Density-matrix bounds for sulfur difluoride (SF₂) as the S–F1 bond stretches, (4e, 4o)

The model geometry is C2v, with these bond lengths in Å: each S–F 1.61. Angle: F1–S–F2 99°. From there S–F1 is set to r = 1.4, 1.61, 1.9, 2.3, 2.7 and 3.2 Å, the pieces moving rigidly. At each point H is the Coulomb Hamiltonian of 4 electrons in the 4 natural orbitals of a ¹A′ CASSCF/cc-pVDZ solution, with 15 inner orbitals (11 a′, 4 a″) kept full. This finite model is defined by its integrals in double precision, and its lower bounds say nothing about the continuum.

Orbitals at 1.61 Å (Cs labels; main atomic weights):
1 (a′): σ(S–F); F 2p 66%, S 3p 31%
2 (a′): σ(S–F); F 2p 76%, S 3p 20%
3 (a′): σ*(S–F); S 3p 48%, F 2p 26%, non-valence 11%
4 (a′): σ*(S–F); S 3p 55%, F 2p 19%, non-valence 21%

E(r) is H's lowest singlet eigenvalue, in millihartree (mEh) from −596.332 hartree. The correlation energy will mean its depth below the restricted Hartree–Fock solution of H that is reached from Φ, the closed-shell determinant of these orbitals with most weight in that state. How do the lower bounds hold up along this path, and do MP2 or coupled cluster fall below them?

Energy bounds are rounded outwards (lower ones down, upper ones up), and MP2, CCSD and CCSD(T) energies towards E. The bounds' gaps, and the percentages that follow, come from the printed numbers, and are rounded up where marked ≤.

⟨H⟩ is linear in the one- and two-electron density matrices (the moments), so its minimum under conditions that every state obeys is a lower bound, here certified in interval arithmetic. The minimizing moments are called the optimum. With annihilators a, occupations n = a†a and their total N, ⟨B†B⟩ ≥ 0 for any linear combination B of monomials aa (D), a†a† (Q) or a†a (G). For aaa (T1) or a†aa (T2), the three-electron terms cancel in ⟨B†B + BB†⟩ ≥ 0. The moments are spin-invariant, and obey the sum rules ⟨X(N − 4)⟩ = ⟨XS_z⟩ = 0 for X = 1 or a†a.

Full CI gives the trial state Ψ (¹A′), which is numerically exact, so the gaps below are the lower bounds' own slack.
r | natural occupations | weight of Φ | correlation energy | E ≤
1.4 Å | 1.99 1.97 0.03 0.01 | 0.98 | 42.4 | −2.683
1.61 Å | 1.97 1.97 0.03 0.03 | 0.97 | 52.0 | −52.313
1.9 Å | 1.97 1.91 0.09 0.03 | 0.94 | 72.5 | −34.898
2.3 Å | 1.97 1.68 0.32 0.03 | 0.83 | 121 | 4.795
2.7 Å | 1.97 1.40 0.60 0.03 | 0.69 | 180 | 23.453
3.2 Å | 1.97 1.18 0.82 0.03 | 0.58 | 238 | 30.010

Lower bounds, with each gap as a share of the correlation energy:
r | DQ | DQG | DQG+T1 | DQG+T1+T2
1.4 Å | −14.62 (28%) | −2.807 (0.29%) | −2.687 (0.0094%) | −2.684 (≤ 0.0024%)
1.61 Å | −71.37 (37%) | −52.546 (0.45%) | −52.322 (0.017%) | −52.314 (≤ 0.0020%)
1.9 Å | −55.4 (28%) | −35.310 (0.57%) | −34.928 (0.041%) | −34.899 (≤ 0.0014%)
2.3 Å | −14.98 (16%) | 4.272 (0.43%) | 4.726 (0.057%) | 4.794 (≤ 0.00083%)
2.7 Å | 2.2 (12%) | 23.021 (0.24%) | 23.375 (0.043%) | 23.452 (≤ 0.00056%)
3.2 Å | 6.6 (9.8%) | 29.729 (0.12%) | 29.955 (0.023%) | 30.009 (≤ 0.00043%)
mean seconds | 0.05 | 0.09 | 0.1 | 0.3

Next is the DQG optimum, uncertified. An eigenvalue is the least value of a condition's mean square over B with coefficients of norm 1 (– if above −10⁻⁵).
r | DQG gap | largest difference from Ψ's occupations | T1 eigenvalue | T2 eigenvalue | gap closed by T1
1.4 Å | 0.124 | 0.0001 | −0.00020 | −0.00035 | 97%
1.61 Å | 0.233 | 0.0007 | −0.00059 | −0.0010 | 96%
1.9 Å | 0.412 | 0.0004 | −0.0014 | −0.0023 | 93%
2.3 Å | 0.523 | 0.0006 | −0.0022 | −0.0038 | 87%
2.7 Å | 0.432 | 0.0019 | −0.0019 | −0.0034 | 82%
3.2 Å | 0.281 | 0.0030 | −0.0014 | −0.0033 | 80%

At 1.61 Å, Ψ has the leading weights |2200⟩ 0.971, |1111⟩ 0.014, |0220⟩ 0.0053 (digits are occupations of that point's natural orbitals, in order). The DQG optimum violates T1, for example on orbitals 1, 2 [σ(S–F)] and 3 [σ*(S–F)]. Take B₁ = a₃↑a₂↓a₂↑ and B₂ = a₃↑a₁↓a₁↑ (braces are anticommutators).
rounded mean of | Ψ | DQG
{B₁†, B₁} = n₂↑n₂↓n₃↑ + (1−n₂↑)(1−n₂↓)(1−n₃↑) = 1 − n₂↑ − n₂↓ − n₃↑ + n₂↑n₂↓ + n₂↑n₃↑ + n₂↓n₃↑ | 0.00872 | 0.01088
{B₂†, B₂} = n₁↑n₁↓n₃↑ + (1−n₁↑)(1−n₁↓)(1−n₃↑) | 0.00653 | 0.00625
{B₁†, B₂} = [n₃↑ + (1−n₃↑)]a†₂↑a†₂↓a₁↓a₁↑ = a†₂↑a†₂↓a₁↓a₁↑ | 0.00752 | 0.00856
In the last column the cross term's size exceeds the Cauchy–Schwarz limit √(0.01088×0.00625) = 0.00825. For B = 2B₁ − 3B₂, ⟨B†B + BB†⟩ = 4×0.01088 + 9×0.00625 − 12×0.00856 = −0.00295, against 0.00341 in Ψ. Alone, this 2×2 block gives E ≥ −52.462, closing 36% of the gap.

At 2.3 Å, where the DQG gap is largest in mEh, Ψ has the leading weights |2200⟩ 0.828, |2020⟩ 0.156, |0202⟩ 0.013. The DQG optimum violates T1, for example on orbitals 1 [σ(S–F2)], 2 [σ(S–F1)], 3 [σ*(S–F1)] and 4 [σ*(S–F2)]. Take B₁ = a₄↑a₂↓a₂↑ and B₂ = a₃↑a₂↑a₁↓.
rounded mean of | Ψ | DQG
{B₁†, B₁} = n₂↑n₂↓n₄↑ + (1−n₂↑)(1−n₂↓)(1−n₄↑) = 1 − n₂↑ − n₂↓ − n₄↑ + n₂↑n₂↓ + n₂↑n₄↑ + n₂↓n₄↑ | 0.1688 | 0.1705
{B₂†, B₂} = n₁↓n₂↑n₃↑ + (1−n₁↓)(1−n₂↑)(1−n₃↑) | 0.0002 | 0.0000
{B₁†, B₂} = −[n₂↑ + (1−n₂↑)]a†₂↓a†₄↑a₃↑a₁↓ = −a†₂↓a†₄↑a₃↑a₁↓ | 0.0046 | 0.0100
In the last column B₂ has a mean square of about zero, which by Cauchy–Schwarz leaves no room for such a cross term. For B = B₁ − 11B₂, ⟨B†B + BB†⟩ = 0.1705 + 121×0.0000 − 22×0.0100 = −0.0495, against 0.0918 in Ψ. Alone, this 2×2 block gives E ≥ 4.439, closing 32% of the gap.

At 3.2 Å, Ψ has the leading weights |2200⟩ 0.579, |2020⟩ 0.405, |0202⟩ 0.0090. The DQG optimum violates T1, for example on orbitals 1 [σ(S–F2)], 2 [σ(S–F1)], 3 [σ*(S–F1)] and 4 [σ*(S–F2)]. Take B₁ = a₄↓a₄↑a₂↑ and B₂ = a₄↑a₃↓a₁↑.
rounded mean of | Ψ | DQG
{B₁†, B₁} = n₂↑n₄↑n₄↓ + (1−n₂↑)(1−n₄↑)(1−n₄↓) = 1 − n₂↑ − n₄↑ − n₄↓ + n₂↑n₄↑ + n₂↑n₄↓ + n₄↑n₄↓ | 0.41441 | 0.42334
{B₂†, B₂} = n₁↑n₃↓n₄↑ + (1−n₁↑)(1−n₃↓)(1−n₄↑) | 0.00022 | 0.00000
{B₁†, B₂} = −[n₄↑ + (1−n₄↑)]a†₂↑a†₄↓a₃↓a₁↑ = −a†₂↑a†₄↓a₃↓a₁↑ | −0.00765 | −0.01160
In the last column B₂ has a mean square of about zero, which by Cauchy–Schwarz leaves no room for such a cross term. For B = B₁ + 23B₂, ⟨B†B + BB†⟩ = 0.42334 + 529×0.00000 − 46×0.01160 = −0.11026, against 0.17889 in Ψ. Alone, this 2×2 block, the better of two tried, gives E ≥ 29.769, closing 14% of the gap.

MP2, CCSD (iterated from the CISD amplitudes) and CCSD(T) are floating-point values for the same H, on the restricted Hartree–Fock solution that Φ relaxes to. A value below a lower bound is marked with the first rung that shows it. A ? means that the printed bounds do not decide. Unmarked values lie above E.
r | HOMO–LUMO gap (hartree) | MP2 | CCSD | CCSD(T)
1.4 Å | 1.33 | 10.3 | −2.675 | −2.684 ?
1.61 Å | 1.23 | −35.1 | −52.300 | −52.315 < DQG+T1+T2
1.9 Å | 0.78 | −7.7 | −34.886 | −34.918 < DQG+T1+T2
2.3 Å | 0.46 | 56.0 | 4.765 < DQG+T1+T2 | 4.716 < DQG+T1
2.7 Å | 0.32 | 96.9 | 23.390 < DQG+T1+T2 | 23.319 < DQG+T1
3.2 Å | 0.22 | 104.3 | 29.942 < DQG+T1 | 29.832 < DQG+T1
CCSD(T) is below this H's exact energy at 1.61 Å, 1.9 Å, 2.3 Å, 2.7 Å and 3.2 Å, at 3.2 Å by at least 30.009 − 29.832 = 0.177 mEh (0.074% of the correlation energy). CCSD is below this H's exact energy at 2.3 Å, 2.7 Å and 3.2 Å, at 3.2 Å by at least 30.009 − 29.942 = 0.067 mEh (0.028% of the correlation energy).

One point's lower bound and another's upper bound enclose E(3.2 Å) − E(1.61 Å), which the trial energies put at 82.323.
conditions | at least | at most | width over that
DQG | 29.729 − (−52.313) = 82.042 | 30.010 − (−52.546) = 82.556 | 0.62%
DQG+T1 | 29.955 − (−52.313) = 82.268 | 30.010 − (−52.322) = 82.332 | 0.078%
DQG+T1+T2 | 30.009 − (−52.313) = 82.322 | 30.010 − (−52.314) = 82.324 | 0.0024%
DQG proves that 1.61 Å is the lowest of these points in this orbital space, whereas DQ cannot rule out 1.9 Å.